Dicke model of 20 + 10 qubits with a diamagnetic term

Qubits with Pauli matrices X, Y, Z form groups of N = 20 and 10, and Σₛ sums over group s. They couple to an untruncated mode through q = a + a† and yₛ = ΣₛXᵢ/√Nₛ. In units of a's quantum,
H = a†a + Σ₁Zᵢ + 2Σ₂Zᵢ + 0.1q² + 0.5qy₁ + 0.6qy₂.
Enclose the ground energy E over all spin sectors, and ⟨q²⟩.

Bounds and percentage ranges are rounded outwards (lower ends down, upper ends up), and product states' energies are rounded up. Gaps and percentage errors come from the printed numbers.

With |A|² = A†A, a†a = |a − a†|²/4 + q²/4 − 1/2, so the commuting coordinates x = (q, y₁, y₂) have the potential xᵀKx/4, with K = [1.4, 1, 1.2; 1, 0, 0; 1.2, 0, 0]. The qubits' splittings are Δ = 2, 4. If each group were an oscillator (Holstein–Primakoff), the squared frequencies would be the eigenvalues of diag(1, 2, 4)(K + diag(0, 2, 4)), so z³ − 21.4z² + 84.24z − 34.56 = 0 and z ≈ 0.464, 4.55, 16.4. The unrounded roots estimate E as (Σ√z − 7)/2 − 40 ≈ −40.06911. A product state with ⟨X⟩ = 0, 0, and each mode in its best Gaussian state, gives E ≤ −39.90839. Ritz's method on 5456 permutation-symmetric states about it gives E ≤ −40.06761, a gain of C ≈ 0.159.

From below, subtract |A|²/4 for one operator A on each mode and each qubit, as if the ground state were a Gaussian in x.
For a: A = (a − a†) + 0.95q + 0.35y₁ + 0.25y₂. Its commutator leaves (0.95 − 1)/2 = −0.025.
For a qubit of group 1: A = −icY + 1.42(X − y₁/√20) + (0.5q + 1.37y₁ − 0.02y₂)/√20. Its own X has the weight 1.42 + (1.37 − 1.42)/20 = 1.4175, so c = 2/1.4175 ≈ 1.410935 makes the commutator supply Z. In the sum over the group, Σ(X − y/√N)² = N − y² and its cross terms cancel, so the group costs 20(c² + 1.42²)/4 ≤ 20.03569.
For a qubit of group 2: A = −icY + 2.01(X − y₂/√10) + (0.49q − 0.03y₁ + 1.99y₂)/√10. Its own X has the weight 2.01 + (1.99 − 2.01)/10 = 2.008, so c = 4/2.008 ≈ 1.992032, and the cost is 10(c² + 2.01²)/4 ≤ 20.02073.
Let W's rows be the linear forms in x that end each A. What is left of K is
K + diag(0, 1.42², 2.01²) − WᵀW = [0.0074, −0.0028, −0.0026; −0.0028, 0.0161, −0.0004; −0.0026, −0.0004, 0.0171].
That is positive semidefinite, with the nonzero pivots 0.0074, 0.015, 0.016, so E ≥ −0.025 − 20.03569 − 20.02073 = −40.08142.

With more digits, and with parts of W left out:
restriction | lower bound | gap/C | time
no x in the mode's A (adiabatic) | −40.501 | 2.7 | 20 ms
W diagonal | −41.478 | 8.9 | 20 ms
no q in the qubits' A | −40.432 | 2.3 | 20 ms
no y in the mode's A | −40.132 | 0.40 | 10 ms
no restriction | −40.06832 | 0.0045 | 20 ms
The oscillator estimate is too low by 0.49% to 0.95% of C.

Re-optimized squares give H + 0.01q² ≥ −40.05553 and H − 0.01q² ≥ −40.08157. Subtracting E ≤ −40.06761 and dividing shows 1.208 ≤ ⟨q²⟩ ≤ 1.396 in the ground state, where a's vacuum has 1.

With one thing changed, and C taken afresh in each row:
change | product state's ⟨X⟩ | its energy | oscillator estimate | E | gap/C
mode–qubit couplings × 0.25 | 0, 0 | −39.9083920 | −39.9163012 | [−39.9163008, −39.9162992] | 2.0e-4
× 0.5 | 0, 0 | −39.908392 | −39.941230 | [−39.941210, −39.941193] | 5.2e-4
× 0.75 | 0, 0 | −39.90839 | −39.98773 | [−39.98760, −39.98748] | 0.0015
× 1.5 | 0.714, 0.654 | −41.980 | unstable | [−42.395, −42.129] | 1.8
× 2 | 0.924, 0.898 | −56.963 | unstable | [−57.292, −57.008] | 6.3
each N × 4 | 0, 0 | −159.90839 | −160.06911 | [−160.06892, −160.06872] | 0.0012
each N × 20 | 0, 0 | −799.908392 | −800.069109 | [−800.069080, −800.069031] | 3.1e-4